A quantum dot of 23 unit cubes in five layers

Layer 1:
· · · · ·
· · · · ·
· A · · ·
· · · · ·
· · · · ·

Layer 2:
· · · · ·
· · · · ·
· B C · ·
D E · · ·
F · · · ·

Layer 3:
· · G · ·
· · H · ·
I J K L M
N O P Q ·
· · · · ·

Layer 4:
· · · · ·
· · · · ·
· R S T ·
· U · V ·
· · · · ·

Layer 5:
· · · · ·
· · · · ·
· · · · ·
· W · · ·
· · · · ·

Layers are stacked along z, with x to the right and y up the page. Bound the lowest eigenvalue λ of the continuum −∇² in the union of A to W, with ψ = 0 on its surface. Is the seven-point finite-difference eigenvalue a bound here?

Bounds are rounded outwards (lower ones down, upper ones up). Gaps come from the printed bounds.

Enlarging the dot lowers λ, so the enclosing 5×5×5 box gives λ ≥ π²(1/25 + 1/25 + 1/25) ≥ 1.184. The ball of the same volume 23, with a radius just under 1.7642, lies lower too (Faber–Krahn), so λ ≥ π²/1.7642² ≥ 3.171. Along a wall-to-wall chord of length ℓ, the kinetic energy is at least π²/ℓ² per unit probability. Summed over the axis-parallel chords through a point, 1/ℓ² is 1/25 + 1/16 + 1/9 = 769/3600 in K; 1/25 + 1/16 + 1/4 = 141/400 in J; 1/16 + 1/16 + 1/4 = 3/8 in O; 1/16 + 1/9 + 1/4 = 61/144 in R; 1/25 + 1/4 + 1/4 = 27/50 in L; 1/16 + 1/4 + 1/4 = 9/16 in B, E, N and Q; and no less in A, C, D, F, G, H, I, M, P, S, T, U, V and W. So λ ≥ 769π²/3600 ≥ 2.108.

A plane section, which costs at least its own lowest level (certified separately), can replace two of the chords. Each cube then pays for its section and for the chord normal to it.

normal | sections and their lower bounds | a cheapest cube | λ ≥
x | ABEJORUW 3.43; LQTV 4.93; CGHKPS 6.52; DFIN 8.58; M 19.73 | J: 3.43 + π²/25 | 3.82
y | ABCIJKLMRST 2.52; DENOPQUVW 4.30; F, G, H 19.73 | K: 2.52 + π²/16 | 3.13
z | GHIJKLMNOPQ 2.85; BCDEF 8.12; RSTUV 8.98; A, W 19.73 | J: 2.85 + π²/16 | 3.46

The inscribed 4×2×1 box IJKLNOPQ gives λ ≤ 21π²/16 ≤ 12.96. A better trial state mixes the normalized ground states of four boxes, each extended by zero: u₁ on IJKLNOPQ (4×2×1, level 12.96), u₂ on BCJKRS (2×1×3, level 13.44), u₃ on BEJORU (1×2×3, level 13.44) and u₄ on DENO (2×1×2, level 14.81). Where they overlap, (∫uᵢuⱼ, ∫∇uᵢ·∇uⱼ) is (0.364, 1.53) for u₁u₂; (0.415, 1.74) for u₁u₃; (0.216, 1.21) for u₁u₄; (0.360, 2.18) for u₂u₃; (0.291, 1.77) for u₃u₄. These are rounded to the safe side, and ψ = 10u₁ + 7u₂ + 8u₃ + 3u₄ has ∫ψ² ≥ 406.608 and ∫|∇ψ|² ≤ 3842.33, so λ ≤ 9.450.

Hersch's method gives each shared face its own number p, and adds p∫ψ² over that face to the energy on one side and −p∫ψ² on the other, which changes nothing in total. Each cube then separates into intervals with these Robin coefficients at their ends (∞ at walls), and λ is at least the lowest cube's level. The table gives each interval's two coefficients and its ground state, with rounded constants and coordinates measured within the cube, and adds up the exact levels, each rounded down.

cube | x ends: ground state | y | z | level ≥
A | (∞, ∞): sin(πx) | (∞, ∞): sin(πy) | (∞, −3.6): sinh(3.59z) | 9.86 + 9.86 − 12.93 = 6.79
B | (∞, 1.2): sin(2.09x) | (0.2, ∞): sin(1.69(1−y)) | (3.6, −1.1): sinh(0.903z + 0.26) | 4.37 + 2.85 − 0.82 = 6.40
C | (−1.2, ∞): sinh(0.790(1−x)) | (∞, ∞): sin(πy) | (∞, −1.8): sinh(1.68z) | −0.63 + 9.86 − 2.82 = 6.41
D | (∞, −1.2): sinh(0.790x) | (3.6, ∞): sin(2.53(1−y)) | (∞, −0.7): sin(0.921z) | −0.63 + 6.39 + 0.84 = 6.60
E | (1.2, ∞): sin(2.09(1−x)) | (∞, −0.2): sin(1.43y) | (∞, −1): z | 4.37 + 2.05 = 6.42
F | (∞, ∞): sin(πx) | (∞, −3.6): sinh(3.59y) | (∞, ∞): sin(πz) | 9.86 − 12.93 + 9.86 = 6.79
G | (∞, ∞): sin(πx) | (−3.6, ∞): sinh(3.59(1−y)) | (∞, ∞): sin(πz) | 9.86 − 12.93 + 9.86 = 6.79
H | (∞, ∞): sin(πx) | (−3.6, 3.6): exp(−3.6y) | (∞, ∞): sin(πz) | 9.86 − 12.96 + 9.86 = 6.76
I | (∞, −2): sinh(1.92x) | (−0.9, ∞): sin(0.542(1−y)) | (∞, ∞): sin(πz) | −3.67 + 0.29 + 9.86 = 6.48
J | (2, 0.3): sin(1.25x + 0.56) | (0.2, ∞): sin(1.69(1−y)) | (1.1, 1.4): cos(1.43z − 0.66) | 1.55 + 2.85 + 2.04 = 6.44
K | (−0.3, 1.5): sin(0.728(1−x) + 0.45) | (1.4, 3.6): sin(1.78(1−y) + 0.46) | (1.8, 1.7): cos(1.64z − 0.83) | 0.53 + 3.16 + 2.67 = 6.36
L | (−1.5, 3.6): sinh(1.43(1−x) + 0.42) | (1.1, ∞): sin(2.06(1−y)) | (∞, 1.1): sin(2.06z) | −2.04 + 4.24 + 4.24 = 6.44
M | (−3.6, ∞): sinh(3.59(1−x)) | (∞, ∞): sin(πy) | (∞, ∞): sin(πz) | −12.93 + 9.86 + 9.86 = 6.79
N | (∞, −1.3): sinh(0.978x) | (∞, 0.9): sin(1.99y) | (0.7, ∞): sin(1.92(1−z)) | −0.96 + 3.97 + 3.68 = 6.69
O | (1.3, 1.3): cos(1.46x − 0.73) | (∞, −0.2): sin(1.43y) | (1, 2): cos(1.51z − 0.59) | 2.12 + 2.05 + 2.27 = 6.44
P | (−1.3, 0.2): cosh(1.42(1−x) + 0.14) | (∞, −1.4): sinh(1.14y) | (∞, ∞): sin(πz) | −2.02 − 1.31 + 9.86 = 6.53
Q | (−0.2, ∞): sin(1.43(1−x)) | (∞, −1.1): sinh(0.553y) | (∞, 1.5): sin(2.17z) | 2.05 − 0.31 + 4.72 = 6.46
R | (∞, 0.8): sin(1.96x) | (0.8, ∞): sin(1.96(1−y)) | (−1.4, ∞): sinh(1.14(1−z)) | 3.83 + 3.83 − 1.31 = 6.35
S | (−0.8, 0.2): cosh(0.968(1−x) + 0.21) | (∞, ∞): sin(πy) | (−1.7, ∞): sinh(1.55(1−z)) | −0.94 + 9.86 − 2.42 = 6.50
T | (−0.2, ∞): sin(1.43(1−x)) | (1.5, ∞): sin(2.17(1−y)) | (−1.1, ∞): sinh(0.553(1−z)) | 2.05 + 4.72 − 0.31 = 6.46
U | (∞, ∞): sin(πx) | (∞, −0.8): sin(0.759y) | (−2, 3.6): sinh(1.98(1−z) + 0.62) | 9.86 + 0.57 − 3.92 = 6.51
V | (∞, ∞): sin(πx) | (∞, −1.5): sinh(1.29y) | (−1.5, ∞): sinh(1.29(1−z)) | 9.86 − 1.66 − 1.66 = 6.54
W | (∞, ∞): sin(πx) | (∞, ∞): sin(πy) | (−3.6, ∞): sinh(3.59(1−z)) | 9.86 + 9.86 − 12.93 = 6.79

Hence λ ≥ 6.35, set by R, which beats the planes' 3.82. Subdividing tightens this. Each row below uses the optimal p on its grid for the lower bound, and Rayleigh–Ritz with piecewise triquadratic functions for the upper one. Graded parts grow as 1:3:5 from both ends.

parts per side | numbers p | functions | lower | upper | gap/upper | time
1 | 32 | 65 | 6.45 | 7.78 | 17% | 10 ms
2 equal | 404 | 939 | 6.72 | 7.61 | 12% | 60 ms
4 equal | 3824 | 9527 | 7.06 | 7.51 | 6.0% | 0.9 s
4 graded | 3824 | 9527 | 7.18 | 7.48 | 4.0% | 0.8 s
6 graded | 13572 | 34595 | 7.30 | 7.46 | 2.1% | 9.4 s

On a box, the seven-point Laplacian always underestimates λ. On this region it gives, in floating point:

spacing | inner points | eigenvalue | verdict
1/2 | 65 | 8.28 | too high
1/3 | 332 | 8.10 | too high
1/4 | 939 | 7.94 | too high
1/6 | 3725 | 7.76 | too high
1/8 | 9527 | 7.67 | too high

So it is not a lower bound here.